Energy bounds for the spin-½ transverse-field Ising chain with bonds from the substitution A → AAB, B → AA

An infinite chain has spins Sₙ of length ½ (ħ = 1). A bond of type A adds −SˣₙSˣₙ₊₁ to H, and one of type B adds −0.5 SˣₙSˣₙ₊₁. Each site adds −0.5 Sᶻₙ. The letters are those of the infinite word that A → AAB, B → AA generates. Bound the ground-state energy per site, e.

Bounds are rounded outwards (lower ones down, upper ones up). Gaps come from the printed bounds.

The word begins AABAABAAAABAABAAAABAABAA. The letter counts transform by [[2, 2], [1, 0]], with leading eigenvalue 1 + √3, so A and B have frequencies −1 + √3 and 2 − √3. Counting longer words in the substituted ones gives theirs likewise. Share each term equally among the windows of three spins that hold it. H is the sum of the windows' operators, so e is at least the mean of their lowest levels.

bonds | frequency | operator | lowest level
AA | −3 + 2√3 | −0.5 Sˣ₁Sˣ₂ − 0.5 Sˣ₂Sˣ₃ − (1/6) Sᶻ₁ − (1/6) Sᶻ₂ − (1/6) Sᶻ₃ | −0.3395
AB | 2 − √3 | −0.5 Sˣ₁Sˣ₂ − 0.25 Sˣ₂Sˣ₃ − (1/6) Sᶻ₁ − (1/6) Sᶻ₂ − (1/6) Sᶻ₃ | −0.3051
BA | 2 − √3 | −0.25 Sˣ₁Sˣ₂ − 0.5 Sˣ₂Sˣ₃ − (1/6) Sᶻ₁ − (1/6) Sᶻ₂ − (1/6) Sᶻ₃ | −0.3051

So e ≥ −0.3211.

On four spins equal shares give −0.3158. Shares may depend on the word, if they still add up along the chain. These optimized and rounded ones do better:

bonds | frequency | operator | lowest level
AAA | −5 + 3√3 | −0.28 Sˣ₁Sˣ₂ − 0.44 Sˣ₂Sˣ₃ − 0.28 Sˣ₃Sˣ₄ − 0.06 Sᶻ₁ − 0.2 Sᶻ₂ − 0.18 Sᶻ₃ − 0.06 Sᶻ₄ | −0.3275
AAB | 2 − √3 | −0.28 Sˣ₁Sˣ₂ − 0.5 Sˣ₂Sˣ₃ − 0.12 Sˣ₃Sˣ₄ − 0.06 Sᶻ₁ − 0.24 Sᶻ₂ − 0.24 Sᶻ₃ | −0.3267
ABA | 2 − √3 | −0.22 Sˣ₁Sˣ₂ − 0.26 Sˣ₂Sˣ₃ − 0.22 Sˣ₃Sˣ₄ − 0.02 Sᶻ₁ − 0.2 Sᶻ₂ − 0.2 Sᶻ₃ − 0.02 Sᶻ₄ | −0.2625
BAA | 2 − √3 | −0.12 Sˣ₁Sˣ₂ − 0.5 Sˣ₂Sˣ₃ − 0.28 Sˣ₃Sˣ₄ − 0.24 Sᶻ₂ − 0.22 Sᶻ₃ − 0.06 Sᶻ₄ | −0.3194

So e ≥ −0.3077.

From above, cut the chain into blocks in symmetrized ground states, so that cut bonds average to zero. For example, open blocks have ground energies −0.559 for A, −0.515 for B, −1.190 for AAA, −1.141 for AAB and −1.137 for ABA. Optimized cuts give e ≤ −0.273 for blocks of up to 2 spins, −0.291 for 4, −0.2968 for 6, −0.2990 for 8, −0.2990 for 10, −0.2997 for 12 and −0.3002 for 14. With up to six, the main blocks are AAAA (49% of the spins), AA (29%) and AABAA (22%). After 7 substitutions A and B become blocks of 1224 and 896 spins that tile the chain with the frequencies of A and B. On them, matrix-product states of bond dimension 16 have energies of at most −369.542 and −270.459, so the mean energy over the mean length gives e ≤ −0.3019.

In the optimized lower bounds below, each window may pass to the next any operator on their common spins, which can beat the shares printed above. A gap is the distance to −0.3019, as a fraction of |e| ≈ 0.3019.

spins | words | equal shares | gap | optimized | gap | time
3 | 3 | −0.3211 | 6.4% | −0.314 | 4.0% | 0.1 s
4 | 4 | −0.3158 | 4.6% | −0.3076 | 1.9% | 0.2 s
5 | 6 | −0.313 | 3.7% | −0.3051 | 1.1% | 0.4 s
6 | 7 | −0.3110 | 3.0% | −0.3038 | 0.63% | 2 s

Hence −0.3038 ≤ e ≤ −0.3019. The lower bound comes from the optimized windows of six spins in this table, by a separate certificate that is not printed.